The Hartree–Fock weight in AsH₂⁻, from energy moments

AsH₂⁻ lies in the yz plane, with z pointing from As along the bisector of its two equal bonds. It has As–H = 1.55 Å and ∠HAsH = 91°. Ĥ is the Coulomb Hamiltonian of 8 electrons (28 more are frozen) in 6 orbitals: 8a₁² 4b₂² 9a₁² 4b₁² of Hartree–Fock (RHF) in aug-cc-pVDZ, and the 2 virtual combinations closest to the STO-3G space. Its rounded integrals define a finite-basis problem, not the continuum one. Energies are in mEh, with totals counted from E(RHF) = −2235.320 Eh. The Fock levels are 8a₁ −546 (71% on As), 4b₂ −252 (61% on H), 9a₁ −166 (75% on As), 4b₁ −45 (100% on As), 5b₂ 552 (61% on As) and 10a₁ 644 (54% on As). Percentages are uncertified weights of orbitals on sets of like atoms and, below, of vectors in excitations i → a of the RHF determinant (only the largest are listed).

ψ is the lowest of 37 ¹A₁ states (in C₂v), with energy E₀. Bound w = |⟨Φ|ψ⟩|², for the RHF determinant Φ, from its Lanczos coefficients a_k (diagonal) and b_k, which encode its energy moments, and a sharp floor under the second level. Bounds are rounded outwards. Widths are taken from the printed bounds; other table entries, intermediate steps and diagnostics use unrounded values.

As exceptions, (V/D)², the share of the variance and the share of the slack come from the printed numbers.

The second ¹A₁ level (50% 9a₁ → 10a₁), rounded down, is β = 465. A verified Cholesky factorization of Ĥ − β plus a rank-one term proves that only ψ lies below it (this step needs the whole matrix, and is not timed below). So w is Φ's whole weight below 465. These are the heaviest excitations in ψ, each with the norm V and mean energy D of its part of ĤΦ, and the first-order weight (V/D)² (all uncertified):
excitation | coupling V | energy D | (V/D)² | weight in ψ
4b₂ 9a₁ → 5b₂ 10a₁ | 91 | 1096 | 0.0069 | 0.0086
4b₂² → 5b₂² | 76 | 1056 | 0.0052 | 0.0053
9a₁² → 5b₂² | 58 | 916 | 0.0040 | 0.0035
4b₂² → 10a₁² | 63 | 1171 | 0.0029 | 0.0027
8a₁ 4b₂ → 5b₂ 10a₁ | 63 | 1501 | 0.0018 | 0.0026

Their V² make up 71% of the variance, b₁² = 188.50². With a₁ = 0, Cantelli's inequality gives w ≥ 465²/(465² + 188.50²) ≈ 0.858. Next, a₂ = 1193.15, so the Ritz values are 596.575 ∓ √(596.575² + 188.50²) = −29.07 and 1222.22. As E₀ is below the first, averaging (Ĥ − 1222.22)² in Φ gives w ≤ (188.50² + 1222.22²)/1251.29² ≈ 0.977 (Gauss). For the other side, the pivots of the Lanczos matrix minus β start from d₁ = −465, with d₂ = 1193.15 − 465 + 188.50²/465 = 804.6. Closing the chain with a* = β + b₂²/d₂ = 465 + 353.56²/804.6 = 620.4 makes β an eigenvalue, with the levels −34.3, 465 and 1382.8 (Gauss–Radau) and the lowest eigenvector (1, −0.1819, 0.0982). No spectrum with these moments has less weight below β (Chebyshev–Markov–Stieltjes), so w ≥ 1/(1 + 0.1819² + 0.0982²) ≈ 0.959.

Repeating this for 6 steps (0.2 ms to find a_k and b_k), the lowest levels also enclose E₀ (Lehmann, Ritz). The last column uses the uncertified w = 0.97219:
k | a_k | b_k | d_k | a* | E₀ ≥ | E₀ ≤ | w ≥ | w ≤ | width/(1 − w)
1 | 0 | 189 | −465 | 389 | −76.5 | 0 | 0.858 | 1 | 5.1
2 | 1193 | 354 | 805 | 620 | −34.3 | −29.0 | 0.959 | 0.977 | 0.65
3 | 1780 | 575 | 1159 | 750 | −31.33 | −30.76 | 0.9705 | 0.9731 | 0.093
4 | 1890 | 635 | 1140 | 819 | −31.028 | −30.956 | 0.97202 | 0.97245 | 0.015
5 | 1448 | 582 | 630 | 1003 | −31.005 | −30.991 | 0.972175 | 0.972270 | 0.0034
6 | 1359 | 524 | 356 | 1237 | −31.0022 | −31.0000 | 0.972190 | 0.972210 | 0.00072

At k = 3, 65% of the slack is in the lower bound, whose spectrum puts 0.0060 at 465. The true second level has 0.00073, and the heaviest excited levels have 0.0083 at 947 (36% 9a₁² → 5b₂²), 0.0084 at 1066 (39% 4b₂ 9a₁ → 5b₂ 10a₁) and 0.0027 at 1208 (22% 9a₁² → 10a₁²), uncertified. Lowering β to 217 or 68 would leave w ≥ 0.9655 or 0.937. Knowing E₀ = −31.00 would give Eckart's w ≥ 465/496.00 ≈ 0.937, and Gordon's w ≤ 1/(1 + (31.00/188.50)²) ≈ 0.974, and then [0.9700, 0.9725] at k = 2, [0.97198, 0.97226] at k = 3 and [0.972173, 0.972206] at k = 4.

Varying ∠HAsH, with new orbitals each time:
∠HAsH | b₁ | a₂ | b₂ | β | w ≥ (Cantelli) | w at k = 2 | w later | heaviest excitation
91° | 189 | 1193 | 354 | 465 | 0.858 | [0.959, 0.977] | [0.9705, 0.9731] at k = 3 | 0.86% 4b₂ 9a₁ → 5b₂ 10a₁
120° | 190 | 1178 | 365 | 364 | 0.786 | [0.947, 0.976] | [0.9675, 0.9718] at k = 3 | 0.94% 4b₂ 9a₁ → 10a₁ 5b₂
140° | 193 | 1150 | 401 | 257 | 0.639 | [0.914, 0.975] | [0.9638, 0.9664] at k = 4 | 1.0% 4b₂ 9a₁ → 10a₁ 5b₂
160° | 197 | 1106 | 437 | 152 | 0.373 | [0.819, 0.972] | [0.9539, 0.9573] at k = 5 | 1.0% 4b₂² → 10a₁²